Grand potential of free fermions on the stacked checkerboard lattice at T = 1/2

The infinite stacked checkerboard lattice has sites A and B in each cell (r₁,r₂,r₃). The bonds are A–A(1,0,0), A–A(0,0,1), A–B, A–B(1,0,0), A–B(0,−1,0), A–B(1,−1,0), B–B(0,1,0), B–B(0,0,1) and their translates, where a bare letter means cell 0. Spinless fermions hop with the one-particle matrix h, whose elements are −1 on every bond, with site energies 1 measured from the chemical potential. With Boltzmann's constant 1, bound W = 1/2 − T ln 2 − Ω, where Ω is the grand potential per site.

Bounds are rounded outwards (lower ones down, upper ones up), and the gaps between them come from the printed numbers.

Over h's eigenvalues ε, Ω = ⟨ε⟩/2 − T⟨ln 2cosh(ε/2T)⟩. So W is the mean of g(x) = (1/2) ln cosh(√x) over the spectrum of x = h². As a sum of T ln(1 + x/ν²) over Matsubara frequencies ν, g has derivatives of alternating sign. The largest absolute row sum of h is 9, so x ≤ 81.

Summing the squares in a row of hᵏ gives the diagonal of h²ᵏ.
h²: 9×1² = 9; h⁴: 9² + 16×2² + 16×1² = 161; h⁶: 2×24² + 4×17² + 2×16² + 13² + 4×6² + 46×3² + 20×2² + 18×1² = 3645; h⁸: 161² + 8×56² + 2×54² + 4×52² + 2×46² + 2×40² + 12×30² + 2×28² + 12×12² + 6×10² + 40×8² + 42×6² + 54×4² + 16×3² + 4×2² + 16×1² = 94897.

For k = 0, 1, …, the moments mₖ = ⟨xᵏ⟩ begin 1, 9, 161, 3645, 94897, 2766029, 89015525, 3115945877. The means of (81 − x)xᵏ begin 72, 568, 9396, 200348, 4920628, 135032824.

A Gauss, Radau or Lobatto rule replaces the spectrum by a few weighted nodes with the same moments up to order K, fixing none, one or both ends of x's range as nodes. The others are the roots of a polynomial that is orthogonal under the weight which vanishes at those ends. The rule integrates a Hermite interpolant of g, whose remainder has one sign, so rules with a node at 0 give lower bounds and the others upper bounds.
K = 1: Lobatto gives (8/9) g(0) + (1/9) g(81), so W ≥ 0.461.
   Gauss gives g(9), so W ≤ 1.155.
K = 2: Radau gives (80/161) g(0) + (81/161) g(161/9), so W ≥ 0.889.
   Radau gives (324/329) g(71/9) + (5/329) g(81) ≈ 1.0435 + 0.0631, so W ≤ 1.107.
K = 3: Lobatto gives 0.4650 g(0) + 0.5327 g(2349/142) + 0.002321 g(81) ≈ 0 + 0.8988 + 0.0096, so W ≥ 0.908.
   Gauss, from the roots of 20x² − 549x + 1721, gives 0.7335 g(3.609) + 0.2665 g(23.84) ≈ 0.451 + 0.558, so W ≤ 1.009.
K = 4: Radau, from the roots of 1721x² − 66807x + 498098, gives 0.3492 g(0) + 0.51980 g(10.066) + 0.13104 g(28.753) ≈ 0 + 0.6449 + 0.3059, so W ≥ 0.950.
   Radau, from the roots of 22118x² − 568008x + 1594553, gives 0.7007 g(3.208) + 0.2989 g(22.47) + 0.0004318 g(81) ≈ 0.394 + 0.605 + 0.002, so W ≤ 1.001.
K = 5: Lobatto, from the roots of x² − 35.7642x + 238.895, gives 0.32466 g(0) + 0.50907 g(8.889) + 0.16615 g(26.88) + 0.00011710 g(81) ≈ 0 + 0.583 + 0.373 + 0.0005, so W ≥ 0.956.
   Gauss, from the roots of 43479x³ − 2373793x² + 31414392x − 59029810, gives 0.5986 g(2.244) + 0.3599 g(17.22) + 0.04151 g(35.13) ≈ 0.2555 + 0.6221 + 0.1086, so W ≤ 0.987.

Gaps are relative to the last row's midpoint, W ≈ 0.976, and some odd K are skipped.
K | W ≥ | W ≤ | gap/W
6 | 0.968 | 0.985 | 1.7%
7 | 0.9699 | 0.9788 | 0.91%
8 | 0.9734 | 0.9783 | 0.50%
10 | 0.9749 | 0.9767 | 0.18%
12 | 0.97548 | 0.97606 | 0.059%
14 | 0.97565 | 0.97587 | 0.023%
These rules and 14 exact moments took 0.2 s. The high-temperature series begins 9/4 − 161/24 + 81/2 − 1613249/5040 ≈ −284.0, with growing terms. At K = 8, knowing only x ≤ 162 gives W ≤ 0.9786, and having no ceiling W ≤ 0.9788, which multiply the gap by 1.1 and 1.1.

Now reverse the hopping's sign on the A–B(1,−1,0) and B–B(0,0,1) bonds.
h²: 9×1² = 9; h⁴: 9² + 4² + 10×2² + 16×1² = 153; h⁶: 25² + 2×20² + 19² + 2×16² + 2×15² + 7² + 4×6² + 6×4² + 16×3² + 14×2² + 48×1² = 3285.
The moments become 1, 9, 153, 3285, 79457, 2057709, …, first differing at m₂. With the same K for both models, it takes K = 6 to prove that this lowers Ω, by W ≥ 0.986 against the old bound, W ≤ 0.985.